Glauber dynamics of the Ising antiferromagnet in a field on the cubic lattice with a site on every edge

Every site of the cubic lattice with a site on every edge (each corner site has 6 neighbours; each edge site has 2 neighbours) has a spin + or −. A configuration's weight has a factor 1/2 per bond with equal spins and 5 per +. At rate 1 each site is redrawn given the rest. Bound the generator's least nonzero decay rate Δ, for all large periodic systems whose sides are multiples of 6 cells.

All bounds and ranges are rounded outwards (lower limits down, upper ones up). The percentage width comes from the printed bounds.

Dobrushin's bound. A one-site difference between two coupled copies heals at rate 1. It spreads to a neighbour no faster than its influence, the total variation by which it changes that neighbour's law. So Δ ≥ 1 − Σ influence. Throughout, outside neighbours are treated as independent, even if shared or adjacent, which only adds cases. A site's law, as one neighbour (the partner) changes, with one row for each value of its odds:
other neighbours | odds +:− without the partner | P(+) if the partner is +, − | influence
corner site:
+++++ | 5:32 | 5/69, 5/21 | 80/483
++++− | 5:8 | 5/21, 5/9 | 20/63
+++−− | 5:2 | 5/9, 5/6 | 5/18
++−−− | 10:1 | 5/6, 20/21 | 5/42
+−−−− | 40:1 | 20/21, 80/81 | 20/567
−−−−− | 160:1 | 80/81, 320/321 | 80/8667
edge site:
+ | 5:2 | 5/9, 5/6 | 5/18
− | 10:1 | 5/6, 20/21 | 5/42
Here weighting corner and edge sites 5:3 multiplies each term by the neighbour's weight over the site's, and 1 − max((18/5)·5/18, (10/3)·20/63) is about −0.058, so it fails.

Pairs. Minus the generator is a sum H of projectors hₓ = 1 − (conditional average over site x), which commute unless adjacent, so H² ≥ H + Σ{h,h′} over bonds. Also {h,h′} ≥ −c(th + h′/t) for any t > 0, with c the two sites' maximal correlation given the rest. The largest distinct values:
their odds without each other | joint weights | c²
5:32, 5:2 | [[25,20], [320,64]] | 4800²/(45·384·345·84) = 0.0460
5:32, 10:1 | [[25,5], [320,16]] | 1200²/(30·336·345·21) = 0.0197
5:8, 5:2 | [[25,20], [80,16]] | 1200²/(45·96·105·36) = 50/567
5:8, 10:1 | [[25,5], [80,4]] | 300²/(30·84·105·9) = 50/1323
5:2, 5:2 | [[25,20], [20,4]] | 300²/(45·24·45·24) = 25/324
5:2, 10:1 | [[25,5], [20,1]] | 75²/(30·21·45·6) = 25/756
So c ≤ 0.297. Then weighting corner and edge sites 7:4 multiplies each term by the neighbour's weight over the site's, and 1 − max((24/7)·0.297, (7/2)·0.297) is about −0.040, so it fails.

The coefficient of h may depend on the other sites, which h leaves alone. An exact check shows {h,h′} + ah + a′h′ ≥ 0 with these a, listed by the site's odds without its partner, for partner +, −:
corner site: 5:32 → 0.142, −0.017; 5:8 → 0.173, 0.135; 5:2 → 0.145, 0.216; 10:1 → 0.067, 0.204; 40:1 → 0.016, 0.17; 160:1 → 0, 0.141
edge site: 5:2 → 0.424, 0.67; 10:1 → 0.178, 0.424
Over its bonds, a site's a add up, for example, to 6·0.142 = 0.852 amid ++++++ (corner); −0.017 + 5·0.173 = 0.848 amid +++++− (corner); 2·0.135 + 4·0.145 = 0.85 amid ++++−− (corner); 3·0.216 + 3·0.067 = 0.849 amid +++−−− (corner); 2·0.424 = 0.848 amid ++ (edge); 0.67 + 0.178 = 0.848 amid +− (edge); 2·0.424 = 0.848 amid −− (edge). The largest possible sum is 0.852, so Δ ≥ 0.148.

Clusters. A semidefinite program shares the products in H² among the bonds and the connected sets of k sites, so that each set's Σb{h,h′} + Σah is ≥ 0 for every boundary. Then Δ ≥ 1 − Σa, summed over the sets that contain a site.
k | shapes | boundary cases | Δ ≥ (each a constant) | Δ ≥ (each a depends on the neighbours) | unknowns in the latter | seconds
2 | 1 | 12 | fails (≈ −0.029) | 0.152 | 16 | 0.02
3 | 2 | 48 | 0.146 | 0.219 | 54 | 0.1
4 | 2 | 88 | 0.162 | 0.232 | 84 | 0.6
5 | 4 | 259 | 0.169 | 0.243 | 158 | 12
Without the positive products of non-neighbours, k = 5 gives 0.174.

Upper bound. Δ ≤ ⟨H²⟩/⟨H⟩ for any test function. Take Σεₓuₓ, with u = 1, −1 on +, − and ε alternating in sign, of size 3:2 on corner and edge sites. With dₓ = hₓuₓ, the ratio is 1 + 2Σ_bonds Re(ε*ε′)⟨dd′⟩/Σ_sites |ε|²⟨d²⟩. Each average lies between its extremes over all boundary conditions of a surrounding patch:
patch | ⟨d²⟩ corner | ⟨d²⟩ edge | ⟨dd′⟩ | Δ ≤
8 sites (0.02 s) | 0.429 to 0.61 | 0.27 to 0.755 | 0.057 to 0.169 | 0.718
10 sites (0.02 s) | 0.438 to 0.61 | 0.28 to 0.732 | 0.059 to 0.163 | 0.703
14 sites (0.04 s) | 0.453 to 0.609 | 0.299 to 0.517 | 0.064 to 0.114 | 0.606
20 sites (0.6 s) | 0.458 to 0.608 | 0.307 to 0.516 | 0.067 to 0.114 | 0.587
Per cell, the last is 1 + (−72·0.067)/(9·0.608 + 12·0.516). So 0.243 ≤ Δ ≤ 0.587, a width of 59% of the upper bound.